Effective mass along ∇x from the ground state's density, in a hexagonal lattice with space group P6₃22

In the infinite continuum, H = −∇² + (∇²√ρ)/√ρ has ground state √ρ, where

ρ = 1 − 0.3 C₁ − 0.1 C₂
C₁ = [sin x − sin y − sin(x − y)] sin z
C₂ = [sin(2x − y) − sin(x − 2y) − sin(x + y)] cos z

The coordinates are the phases of the reciprocal basis vectors, in which ∇² = ∂x² + ∂x∂y + ∂y² + 0.5∂z². For small k along ∇x the lowest band is φ|k|². Bound φ = m/m*, which is also a mean-field condensate's superfluid fraction at this density.

Bounds are rounded outwards (lower ones down, upper ones up). Percentages come from the printed numbers.

For periodic u, the state √ρ exp(iκ(x + u)) has energy κ²J, where J = ⟨ρ|∇(x + u)|²⟩ is a mean over the cell. The best u is exact to order κ², so φ = min J. Subdividing the cell proves 0.22 ≤ ρ ≤ 1.78, so φ ≥ 0.22. By Cauchy–Schwarz, any conserved current also gives a lower bound. A uniform one gives φ ≥ 1/⟨1/ρ⟩ ≥ 0.90. At fixed x, ρ averages to 1, so no u(x) improves on φ ≤ 1.

Any u has a residual r = ∇·ρ∇(x + u), and correcting it would lower J by exactly ⟨r (−∇·ρ∇)⁻¹ r⟩. Replacing ρ there by its extremes puts the minimum between J − R/0.22 and J − R/1.78, where R = ⟨r (−∇²)⁻¹ r⟩. These 24 waves are needed, with −∇²f = tf:

wave | t | mean square
f₁ = cos x sin z | 1.5 | 1/4
f₂ = cos y sin z + cos(x − y) sin z | 1.5 | 1/2
f₃ = cos(2x − y) cos z − cos(x + y) cos z | 3.5 | 1/2
f₄ = sin x | 1 | 1/2
f₅ = sin y + sin(x − y) | 1 | 1
f₆ = sin(2x − y) + sin(x + y) | 3 | 1
f₇ = sin x cos 2z | 3 | 1/4
f₈ = sin y sin 2z − sin(x − y) sin 2z | 3 | 1/2
f₉ = sin y cos 2z + sin(x − y) cos 2z | 3 | 1/2
f₁₀ = sin 2x | 4 | 1/2
f₁₁ = sin 2y + sin(2x − 2y) | 4 | 1
f₁₂ = sin(2x − y) cos 2z + sin(x + y) cos 2z | 5 | 1/2
f₁₃ = sin 2x cos 2z | 6 | 1/4
f₁₄ = sin 2y sin 2z − sin(2x − 2y) sin 2z | 6 | 1/2
f₁₅ = sin 2y cos 2z + sin(2x − 2y) cos 2z | 6 | 1/2
f₁₆ = sin 3x | 9 | 1/2
f₁₇ = sin(3x − y) sin 2z − sin(2x + y) sin 2z | 9 | 1/2
f₁₈ = sin(3x − 2y) sin 2z − sin(x + 2y) sin 2z | 9 | 1/2
f₁₉ = sin 3y + sin(3x − 3y) | 9 | 1
f₂₀ = sin(2x − 3y) sin 2z + sin(x − 3y) sin 2z | 9 | 1/2
f₂₁ = sin 3x cos 2z | 11 | 1/4
f₂₂ = sin 3y cos 2z + sin(3x − 3y) cos 2z | 11 | 1/2
f₂₃ = sin(4x − 2y) + sin(2x + 2y) | 12 | 1
f₂₄ = sin(4x − 2y) cos 2z + sin(2x + 2y) cos 2z | 14 | 1/2

∇x·∇C₁ = f₁ − 0.5 f₂ and ∇x·∇C₂ = 1.5 f₃. So u = 0 has r = −0.3 f₁ + 0.15 f₂ − 0.15 f₃ and R = 0.3²×(1/4)/1.5 + 0.15²×(1/2)/1.5 + 0.15²×(1/2)/3.5 ≈ 0.02571, giving 0.883 ≤ φ ≤ 0.986, which gains nothing from below. Next vary u in f₁, f₂ and f₃.

−∇·(C₁∇f₁) = (1/8) f₅ − (3/8) f₆ − (3/8) f₉ + (1/2) f₁₀ + (5/8) f₁₂ − (3/4) f₁₃
−∇·(C₂∇f₁) = −(1/8) f₈ + (1/2) f₁₄ + (7/8) f₁₇
−∇·(C₁∇f₂) = −(1/4) f₄ + (1/8) f₅ + (3/8) f₆ + (3/4) f₇ − (3/8) f₉ − (1/2) f₁₁ − (5/8) f₁₂ + (3/4) f₁₅
−∇·(C₂∇f₂) = (1/8) f₈ − (1/2) f₁₄ + (7/8) f₁₈ − (7/8) f₂₀
−∇·(C₁∇f₃) = (5/8) f₈ − f₁₄ + (11/8) f₁₇ − (11/8) f₁₈
−∇·(C₂∇f₃) = (3/8) f₆ + (5/8) f₁₂ − (9/4) f₁₆ − (9/8) f₁₉ − (11/4) f₂₁ − (11/8) f₂₂ + (3/2) f₂₃ + (7/4) f₂₄

With coefficients c₁, c₂ and c₃, J = 1 + 0.15 c₁ − 0.15 c₂ + 0.15 c₃ + 0.375 c₁² + 0.75 c₂² + 1.75 c₃². Near its minimum, u = −0.2 f₁ + 0.1 f₂ − 0.04 f₃ has J ≈ 0.97430 and
r = −0.01 f₃ − 0.0075 f₄ − 0.00375 f₅ + 0.03225 f₆ + 0.0225 f₇ − 0.00375 f₈ + 0.01125 f₉ − 0.03 f₁₀ − 0.015 f₁₁ − 0.05875 f₁₂ + 0.045 f₁₃ − 0.003 f₁₄ + 0.0225 f₁₅ + 0.009 f₁₆ − 0.034 f₁₇ + 0.02525 f₁₈ + 0.0045 f₁₉ − 0.00875 f₂₀ + 0.011 f₂₁ + 0.0055 f₂₂ − 0.006 f₂₃ − 0.007 f₂₄.
Then R ≈ 0.00123 (its largest parts being 28% from f₆, 28% from f₁₂ and 9.1% from f₁₀), so 0.9687 ≤ φ ≤ 0.9737. The best u has the symmetry of ∇x·∇ρ, and all such waves up to a cutoff give:

symmetrized waves in u | J ≤ | φ ≥ | φ ≤ | width/(1 − φ) | time
13 with t ≤ 3.5 | 0.9739 | 0.9700 | 0.9734 | 13% | 2 ms
31 with t ≤ 7 | 0.97308 | 0.97207 | 0.97296 | 3.3% | 1 ms
69 with t ≤ 11.5 | 0.972843 | 0.972739 | 0.972830 | 0.33% | 2 ms
154 with t ≤ 20 | 0.9728166 | 0.9728066 | 0.9728153 | 0.032% | 4 ms
344 with t ≤ 33.5 | 0.97281370 | 0.97281326 | 0.97281364 | 0.0014% | 9 ms

So 1.02794611 ≤ m*/m ≤ 1.02794652. Second order in ρ − 1 gives 1 − 0.02571, which is provably too high, by about 5.4% of 1 − φ. Along ∇z, φ lies in [0.9750, 0.9751], so that direction is lighter.

Changing the modulation gives:

ρ | second order | certified φ
1 − 0.15 C₁ − 0.05 C₂ | 0.9936 | [0.9934, 0.9935]
1 − 0.1 C₂ | 0.9968 | [0.9967, 0.9968]
1 − 0.3 C₁ | 0.9775 | [0.9761, 0.9762]